Binary alloy on the sodalite net, with V₁, V₂, V₃ and V₄

The infinite sodalite net has sites (2,1,0), (1,2,0), (2,0,1), (0,2,1), (1,0,2), (0,1,2), repeated with periods (2,2,2), (2,−2,2) and (−2,2,2), with metric R² = x² + y² + z². Each site has an occupation n = 0 or 1, and H = Σ V nᵢnⱼ, counting each pair once, with couplings labelled by symmetry class. A solute atom has n = 1, and a host atom n = 0.

class | R² | example | pairs per site
1 | 2 | (2,1,0) to (1,2,0) | 2
2 | 4 | (2,−1,0) to (2,1,0) | 1
3 | 6 | (1,2,0) to (2,0,1) | 4
4 | 8 | (2,1,0) to (0,1,2) | 2

Bound the least energy per site E₀ at each concentration θ from 0 to 1/2, for (V₁, V₂, V₃, V₄) = (12, −6, 8, 7), (−8, −5, 4, 1), (20, 4, 1, 10), (4, 1, 1, 2), (10, 1, 3, −2) and (6, 1, 1, 1).

With spatial averages θ = ⟨n⟩ and P = ⟨nᵢnⱼ⟩, the energy per site is E = 2V₁P₁ + V₂P₂ + 4V₃P₃ + 2V₄P₄. An inequality that holds in every state of a small cluster can be averaged over all the cluster's symmetry images. That makes it a linear constraint on these moments in any configuration, periodic or not. Below, a, b, c, … are the values on a cluster's sites, in order, and brackets give the classes of their pairs. Coexisting domains of two structures attain the chord between their points (θ, E). Kanamori's method proves a chord to be E₀ by writing E minus the chord as a sum of nonnegative terms.

For (12, −6, 8, 7), E = 24P₁ − 6P₂ + 32P₃ + 14P₄. A search of periodic cells suggests these structures, with moments (θ, P₁, P₂, P₃, P₄):
I: the pure host; (0, 0, 0, 0, 0); E = 0
II: solute atoms only at (0,1,2), (0,3,2), with periods (4,0,0), (0,4,0), (0,0,4) (12-site cell, space group P4₂/mmc); (1/6, 0, 1/6, 0, 0); E = −1
III: solute atoms only where z ≡ 0 mod 4 (12-site cell, space group P4/mmm); (1/3, 1/6, 1/3, 0, 0); E = 2
IV: solute atoms only at (2,0,1), (1,0,2), (3,0,2), (0,1,2), (0,3,2), (2,0,3), with periods (4,0,0), (0,4,0), (0,0,4) (12-site cell, space group P4₂/mmc); (1/2, 1/3, 1/2, 1/6, 0); E = 31/3

On the pair a (2,−1,0), b (2,1,0) [in class 2], L₁ = ⟨b(1−a)⟩ = θ − P₂ ≥ 0.
Chord I–II is exact, as E + 6θ = 6L₁ + 24P₁ + 32P₃ + 14P₄ ≥ 0.
On the regular hexagon a (2,1,0), b (1,2,0), c (2,0,1), d (0,2,1), e (1,0,2), f (0,1,2) [ab, ac, bd, ce, df, ef in class 1; ad, ae, bc, bf, cf, de in 3; af, be, cd in 4], the integer N = a+b+c+d+e+f has ⟨N⟩ = 6θ and ⟨N²⟩ = 6θ + 12P₁ + 12P₃ + 6P₄, so (N−1)(N−2) ≥ 0 gives L₂ = 1 − 6θ + 6P₁ + 6P₃ + 3P₄ ≥ 0.
Chord II–III is exact, as E − (18θ − 4) = 6L₁ + 4L₂ + 8P₃ + 2P₄ ≥ 0.
On (1,2,0), (2,0,1), (0,1,2) [all pairs in class 3], (a+b+c−1)(a+b+c−2) ≥ 0 gives L₃ = 1 − 3θ + 3P₃ ≥ 0.
On the sites of L₂, N = a+b+c+d+e+f has ⟨N⟩ = 6θ and ⟨N²⟩ = 6θ + 12P₁ + 12P₃ + 6P₄, so (N−2)(N−3) ≥ 0 gives L₄ = 1 − 4θ + 2P₁ + 2P₃ + P₄ ≥ 0.
Chord III–IV is exact, as E − (50θ − 44/3) = 6L₁ + (8/3)L₃ + 12L₄ + 2P₄ ≥ 0.

The formation energies E − 64θ are −35/3 (II), −58/3 (III) and −65/3 (IV). A linear program at fixed θ also bounds E₀, starting from the range that the one-site moment leaves each term alone (Fréchet's inequalities). The table gives its bound at the θ of II, III and IV as larger clusters are admitted, and the worst gap there, relative to the 17/3 by which IV beats a random arrangement with the same θ, which has E = 16.

θ | 1/6 | 1/3 | 1/2 | gap
each term alone (Fréchet) | −1 | −2 | −3 | 235%
plus L on ≤ 3 sites | −1 | −2 | 7/3 | 141%
plus L on ≤ 6 sites | −1 | 2 | 31/3 | 0

For (−8, −5, 4, 1), E = −16P₁ − 5P₂ + 16P₃ + 2P₄. The candidates are:
I: θ = 0, E = 0
III: θ = 1/3, E = −13/3
IV: θ = 1/2, E = −31/6

On (2,1,0), (1,2,0), (2,0,1) [ab, ac in 1; bc in 3], (b+c−a)(b+c−a−1) ≥ 0 gives L₅ = θ − 2P₁ + P₃ ≥ 0.
Chord I–III is exact, as E + 13θ = 5L₁ + 8L₅ + 8P₃ + 2P₄ ≥ 0.
Chord III–IV is exact, as E − (−5θ − 8/3) = 5L₁ + (8/3)L₃ + 8L₅ + 2P₄ ≥ 0.
The formation energies E + 3θ are −10/3 (III) and −11/3 (IV). At θ = 1/2 the linear program's bound, with Fréchet's inequalities always kept, drops from −31/6 to −11/2 without L₃ and −47/6 without L₅. No other single L matters there.

For (20, 4, 1, 10), E = 40P₁ + 4P₂ + 4P₃ + 20P₄. The candidates are:
I: θ = 0, E = 0
V: solute atoms only at (0,1,2), with periods (2,2,2), (2,−2,2), (−2,2,2) (6-site cell, space group I-4m2); (1/6, 0, 0, 0, 0); E = 0
VI: solute atoms only at (3,2,0), (2,0,1), (0,1,2), with periods (2,2,2), (2,−2,2), (4,0,−4) (12-site cell, space group C2); (1/4, 0, 0, 1/12, 0); E = 1/3
VII: solute atoms only at (2,0,−1), (1,−2,0), (1,2,0), (−2,0,1), (0,−1,2), (3,0,2), (0,1,2), with periods (4,4,0), (4,0,4), (0,4,4) (24-site cell, space group I-42m); (7/24, 0, 1/12, 1/8, 0); E = 5/6
VIII: solute atoms only at (0,1,−2), (0,3,−2), (2,0,−1), (2,4,−1), (1,−2,0), (3,−2,0), (1,2,0), (2,0,1), (2,4,1), (0,1,2), (0,3,2), (0,−2,3), (2,−1,4), (1,2,4), (3,2,4), (2,5,4), (0,−2,5), with periods (4,0,0), (0,8,0), (0,0,8) (48-site cell, space group P-4m2); (17/48, 0, 5/24, 5/24, 0); E = 5/3
IX: solute atoms only at (1,2,0), (3,2,0), (2,0,1), (0,1,2), (0,3,2), (2,0,3), with periods (4,0,0), (0,4,0), (0,0,4) (12-site cell, space group Pm-3n); (1/2, 0, 1/2, 1/2, 0); E = 4

Chord I–V is exact, as E = 40P₁ + 4P₂ + 4P₃ + 20P₄ ≥ 0.
Chord V–VI is exact, as E − (4θ − 2/3) = (2/3)L₂ + 36P₁ + 4P₂ + 18P₄ ≥ 0.
On the square a (2,0,−1), b (2,−1,0), c (2,1,0), d (2,0,1) [ab, ac, bd, cd in 1; ad, bc in 2], N = a+b+c+d has ⟨N⟩ = 4θ and ⟨N²⟩ = 4θ + 8P₁ + 4P₂, so (N−1)(N−2) ≥ 0 gives L₆ = 1 − 4θ + 4P₁ + 2P₂ ≥ 0.
Chord VI–VII is exact, as E − (12θ − 8/3) = (2/3)L₂ + 2L₆ + 28P₁ + 18P₄ ≥ 0.
Chord VII–VIII is not proved: E − ((40/3)θ − 28/9) = (4/9)L₂ + (2/3)L₄ + 2L₆ + 28P₁ + 18P₄ ≥ 0 falls 1/18 short, at moments (1/3, 0, 1/6, 1/6, 0) for which no structure was found.
Chord VIII–IX is exact, as E − (16θ − 4) = 2L₄ + 2L₆ + 28P₁ + 18P₄ ≥ 0.
The formation energies E − 68θ are −34/3 (V), −50/3 (VI), −19 (VII), −269/12 (VIII) and −30 (IX). At θ = 1/2 the linear program's bound drops from 4 to 10/3 without L₄ and 2 without L₆. No other single L matters there.

For (4, 1, 1, 2), E = 8P₁ + P₂ + 4P₃ + 4P₄. The candidates are:
I: θ = 0, E = 0
V: θ = 1/6, E = 0
VI: θ = 1/4, E = 1/3
VII: θ = 7/24, E = 7/12
X: solute atoms only at (0,1,−2), (0,3,−2), (0,−2,−1), (2,−1,0), (1,2,0), (3,2,0), (2,5,0), (0,−2,1), (0,1,2), (0,3,2), (2,0,3), (2,4,3), (1,−2,4), (3,−2,4), (2,0,5), (2,4,5), with periods (4,0,0), (0,8,0), (0,0,8) (48-site cell, space group P4₂/mmc); (1/3, 0, 5/24, 1/6, 0); E = 7/8
VIII: θ = 17/48, E = 25/24
IX: θ = 1/2, E = 5/2

Chord I–V is exact, as E = 8P₁ + P₂ + 4P₃ + 4P₄ ≥ 0.
Chord V–VI is exact, as E − (4θ − 2/3) = (2/3)L₂ + 4P₁ + P₂ + 2P₄ ≥ 0.
Chord VI–VII is exact, as E − (6θ − 7/6) = (2/3)L₂ + (1/2)L₆ + 2P₁ + 2P₄ ≥ 0.
Chord VII–X is not proved: E − (7θ − 3/2) = (1/2)L₂ + (1/2)L₄ + (1/2)L₆ + 2P₁ + 2P₄ ≥ 0 falls 1/24 short, at moments (1/3, 0, 1/6, 1/6, 0) for which no structure was found.
Chord X–VIII is not proved: E − (8θ − 11/6) = (1/3)L₂ + L₄ + (1/2)L₆ + 2P₁ + 2P₄ ≥ 0 falls 1/24 short, at moments (1/3, 0, 1/6, 1/6, 0) for which no structure was found.
Chord VIII–IX is exact, as E − (10θ − 5/2) = 2L₄ + (1/2)L₆ + 2P₁ + 2P₄ ≥ 0.
The formation energies E − 17θ are −17/6 (V), −47/12 (VI), −35/8 (VII), −115/24 (X), −239/48 (VIII) and −6 (IX). At θ = 1/2 the linear program's bound drops from 5/2 to 11/6 without L₄ and 2 without L₆. No other single L matters there.

For (10, 1, 3, −2), E = 20P₁ + P₂ + 12P₃ − 4P₄. The candidates are:
I: θ = 0, E = 0
XI: solute atoms only where y ≡ 1 mod 4 (12-site cell, space group P4/nmm); (1/6, 0, 0, 0, 1/6); E = −2/3
XII: solute atoms only where y ≡ 1 mod 2 (6-site cell, space group I4/mmm); (1/3, 0, 1/3, 0, 1/3); E = −1
XIII: solute atoms only at (2,1,0), (1,2,0), (3,2,0), (1,0,2), (3,0,2), (0,1,2), with periods (4,0,0), (0,4,0), (0,0,4) (12-site cell, space group Pmmn); (1/2, 1/6, 1/3, 1/6, 1/2); E = 11/3

On (2,1,0), (0,1,2) [in class 4], L₇ = ⟨b(1−a)⟩ = θ − P₄ ≥ 0.
Chord I–XI is exact, as E + 4θ = 4L₇ + 20P₁ + P₂ + 12P₃ ≥ 0.
On a (2,0,−1), b (2,−1,0), c (2,1,0), d (1,2,0), e (3,2,0), f (2,0,1), g (1,0,2), add these lines, whose means follow the arrows:
  g − (a + b + c + e + f) → −4θ
  ab + ac + bf + cd + ce + cf + fg → 7P₁
  af + bc + de → 3P₂
  2ad + ae + bg + ef → 5P₃
  −2dg → −2P₄
  be − ag → 0, in a further class 5, with R² = 10
Over 2⁷ states the least sum is −1, so L₈ = 1 − 4θ + 7P₁ + 3P₂ + 5P₃ − 2P₄ ≥ 0.
Chord XI–XII is exact, as E − (−2θ − 1/3) = (10/3)L₇ + (1/3)L₈ + (53/3)P₁ + (31/3)P₃ ≥ 0.
On the sites of L₅, (a+b+c−1)(a+b+c−2) ≥ 0 gives L₉ = 1 − 3θ + 2P₁ + P₃ ≥ 0.
On the sites of L₈, add:
  −2(a + b + c + e + f) → −10θ
  ab + ac + bf + cd + ce + cf → 6P₁
  af + bc + de → 3P₂
  2bg + ad + ae + df + ef → 6P₃
  −2dg → −2P₄
  be − bd → 0, in class 5
Over 2⁷ states the least sum is −3, so L₁₀ = 3 − 10θ + 6P₁ + 3P₂ + 6P₃ − 2P₄ ≥ 0.
Chord XII–XIII is exact, as E − (28θ − 31/3) = (1/3)L₃ + (10/3)L₇ + 9L₉ + (1/3)L₁₀ ≥ 0.
The formation energies E − 29θ are −11/2 (XI), −32/3 (XII) and −65/6 (XIII).

For (6, 1, 1, 1), E = 12P₁ + P₂ + 4P₃ + 2P₄. The candidates are:
I: θ = 0, E = 0
V: θ = 1/6, E = 0
VI: θ = 1/4, E = 1/3
XIV: solute atoms only where 3x + z ≡ 1, 7 mod 8 (12-site cell, space group Cmce); (1/3, 0, 1/6, 1/12, 1/6); E = 5/6
IX: θ = 1/2, E = 5/2

Chord I–V is exact, as E = 12P₁ + P₂ + 4P₃ + 2P₄ ≥ 0.
Chord V–VI is exact, as E − (4θ − 2/3) = (2/3)L₂ + 8P₁ + P₂ ≥ 0.
Chord VI–XIV is exact, as E − (6θ − 7/6) = (2/3)L₂ + (1/2)L₆ + 6P₁ ≥ 0.
Chord XIV–IX is exact, as E − (10θ − 5/2) = 2L₄ + (1/2)L₆ + 6P₁ ≥ 0.
The formation energies E − 19θ are −19/6 (V), −53/12 (VI), −11/2 (XIV) and −7 (IX). At θ = 1/2 the linear program's bound drops from 5/2 to 2 without L₆. No other single L matters there.

The searches whose results were kept took 0.7 s.